Moment hierarchy for the spin-1/2 Heisenberg model on the triangle-decorated PtS net, J = (1, 1, 1)

Spins 1/2 sit on the infinite PtS net with an extra site joined to both ends of every bond. Its 3D cell has twelve sites (A1, A2, B1, B2, C1 to C8), and B1(0,−1,0) is B1 shifted by (0,−1,0) cells. Each cell's 24 bonds form three symmetry classes:
class 1, J₁ = 1: A1–B1, A1–B1(0,−1,0), A1–B2(0,0,1), A1–B2(0,−1,1), A2–B1, A2–B1(−1,0,0), A2–B2, A2–B2(−1,0,0) (original bonds, making a connected net)
class 2, J₂ = 1: A1–C2(0,−1,1), A1–C4, A1–C6, A1–C7, A2–C1, A2–C3, A2–C5(−1,0,0), A2–C8 (making four-arm stars)
class 3, J₃ = 1: B1–C1, B1–C3(1,0,0), B1–C6(0,1,0), B1–C7, B2–C2, B2–C4(0,0,−1), B2–C5, B2–C8 (making four-arm stars)
H = Σ J Sᵢ·Sⱼ counts each bond once, with ħ = 1. Bound the ground-state energy per site, e.

Bounds and proved ranges are rounded outwards (lower ends down, upper ends up), and a tiny safety margin can shift even round values. Gaps and percentages come from the printed numbers.

Let c₁, c₂, c₃ be the means of ⟨S·S⟩ over each class. Then e = (2/3)c₁ + (2/3)c₂ + (2/3)c₃. Adding angular momenta shows c₁ + c₂ + c₃ ≥ −3/4 on a triangle (A2, B1, C1). Multiplying by 2/3 gives e ≥ −0.5000.

Any state bounds e from above. These repeat a unit along the given cell vectors, perhaps with commuting or disjoint gates on top, so that interval arithmetic can evaluate them on the infinite lattice.
optimized unit | repeated by | e ≤
twelve unentangled spins | (1,0,0) (0,1,0) (0,0,1) | −0.25 + 10⁻⁶
twelve spins with 24 commuting gates exp(−iθSᶻSᶻ), one a bond, in local axes | (1,0,0) (0,1,0) (0,0,1) | −0.3699
one 14-site and one 10-site cluster | (1,0,0) (0,2,0) (0,0,1) | −0.3768
one 14-site and one 10-site cluster joined by five 4-site gates | (1,0,0) (0,2,0) (0,0,1) | −0.3982

The matrix ⟨P†Q⟩ over any list of operators is positive semidefinite in every state. A ground state averaged over symmetries keeps its energy, so entries can be equated under translations and 16 point operations, and many vanish or coincide by spin symmetries and time reversal. Optimizing over the remaining entries, or moments, is a semidefinite program, whose dual certificate is verified in interval arithmetic. Lists are centred on A1, B1 and C1, with 1 included, and reach is the sum of an operator's sites' distances from the centre, in bonds. For example, with A1, B1, C4 as sites 0 to 2, the matrix's real part, summed over components, includes
P \ Q | S₀ | S₁ | S₂ | iS₀×S₁ | iS₀×S₂
S₀ | 3/4 | c₁ | c₂ | −c₁ | −c₂
S₁ | c₁ | 3/4 | ⟨S₁·S₂⟩ | c₁ | 0
S₂ | c₂ | ⟨S₁·S₂⟩ | 3/4 | 0 | c₂
iS₀×S₁ | −c₁ | c₁ | 0 | 3/8 − (1/2)c₁ | (1/2)⟨S₁·S₂⟩
iS₀×S₂ | −c₂ | 0 | c₂ | (1/2)⟨S₁·S₂⟩ | 3/8 − (1/2)c₂

rung | operators added (how many at each centre) | moments | e ≥ | relative gap to −0.3982 | uncertified c₁, c₂, c₃ | seconds
1 | Sᵢ to reach 1 (9+9+3) | 18 | −0.7501 | 88% | −0.37, −0.38, −0.38 | <0.1
2 | Sᵢ to reach 2 (31+31+15) | 92 | −0.7501 | 88% | −0.37, −0.38, −0.38 | <0.1
3 | Sᵢ·Sⱼ on bonds to reach 2 (12+12+3) | 107 | −0.5001 | 26% | −0.13, −0.31, −0.31 | <0.1
4 | Sᵢ×Sⱼ on bonds to reach 3 (36+36+15) | 347 | −0.4673 | 17% | −0.07, −0.32, −0.32 | 0.2
5 | rank-2 SᵢSⱼ on bonds to reach 2 (12+12+3) | 347 | −0.4673 | 17% | −0.07, −0.32, −0.32 | 0.2
6 | products of spins two steps apart to reach 2 (138+138+36) | 1280 | −0.4429 | 11% | −0.08, −0.29, −0.29 | 1
7 | three-spin products to reach 2 (112+112+4) | 1280 | −0.4259 | 7.0% | −0.05, −0.29, −0.29 | 3
8 | Sᵢ·Sⱼ on bonds to reach 5 (104+104+56); rank-2 SᵢSⱼ on bonds to reach 3 (36+36+15); products of spins two steps apart to reach 3 (222+222+72); three-spin products to reach 3 (208+208+52) | 4133 | −0.4217 | 5.9% | −0.05, −0.29, −0.29 | 26
Rank 2 is the symmetric traceless part of the tensor product, and pairs two steps apart get all three products. Three-spin products live on connected triples, as Sᵢ(Sⱼ·Sₖ) and Sᵢ·(Sⱼ×Sₖ). The levels of an eight-arm star require 4c₁ + 4c₂ ≥ −2.5, but rungs 1 and 2 have −3.00 and −3.00. Rung 3 has −1.76.

Starting from rung 7's −0.4259, each group of operators is either dropped or extended by one shell, and the extensions' gains were used to choose rung 8:
operators | e ≥ if dropped | next reach (how many) | moments | e ≥ if extended
Sᵢ | −0.4295 | 3 (83+83+46) | 2467 | −0.4258
Sᵢ·Sⱼ on bonds | −0.4259 | 3 (36+36+15) | 1547 | −0.4255
Sᵢ×Sⱼ on bonds | −0.4290 | 4 (48+48+22) | 1636 | −0.4258
rank-2 SᵢSⱼ on bonds | −0.4259 | 3 (36+36+15) | 1547 | −0.4259
products of spins two steps apart | −0.4297 | 3 (222+222+72) | 2490 | −0.4228
three-spin products | −0.4429 | 3 (208+208+52) | 1547 | −0.4253
Dropping three-spin products costs most, 0.017 or 61% of that rung's gap. Of the extensions that were run, that of products of spins two steps apart gains most, 0.0031 or 11% of that rung's gap. Adding Sᵢ·Sⱼ on bonds gained 0.25 at first, but none of that is lost by dropping them now.

Rung 8 raises the −0.5000 worked out above to −0.4217, with a separate certificate that isn't printed. So −0.4217 ≤ e ≤ −0.3982, which is 0.1482 to 0.1717 below the unentangled state's −0.25. Minimizing and maximizing a mean under rung 7 and e ≤ −0.3982 bounds it too.
symmetry-averaged mean | rung 8, uncertified | best trial state | proved range
c₁ | −0.045 | 0.067 | −0.242 to 0.116
c₂ | −0.294 | −0.331 | −0.359 to −0.165
c₃ | −0.294 | −0.333 | −0.359 to −0.165
S·S on A1–C2(0,0,1) (2 steps) | 0.0002 | not run | −0.255 to 0.244
S·S on A1–C1 (2 steps) | 0.002 | not run | −0.209 to 0.233
S·S on A1–C3 (3 steps) | −0.048 | not run | ≥ −0.437
S·S on A1–B1(1,0,0) (3 steps) | 0.001 | not run | not run
S·S on A1–A1(1,0,0) (4 steps) | 0.096 | not run | not run

At other values of J₃, rung 7 and a state with commuting gates, its repeating unit and angles chosen afresh for each row, give these bounds, beside the rung's uncertified means:
J₃ | e ≥ | e ≤ | relative gap | c₁ | c₂ | c₃ | S·S on A1–C2(0,0,1)
0.25 | −0.3705 | −0.3655 | 1.4% | −0.29 | −0.32 | 0.23 | −0.20
0.5 | −0.3432 | −0.3261 | 5.2% | −0.21 | −0.22 | −0.17 | 0.07
0.75 | −0.3802 | −0.3192 | 19% | −0.12 | −0.26 | −0.25 | 0.03
1.25 | −0.4767 | −0.4106 | 16% | −0.01 | −0.31 | −0.32 | −0.03
1.5 | −0.5306 | −0.4823 | 10% | 0.03 | −0.33 | −0.33 | −0.05
2 | −0.6433 | −0.5971 | 7.7% | 0.06 | −0.34 | −0.34 | −0.08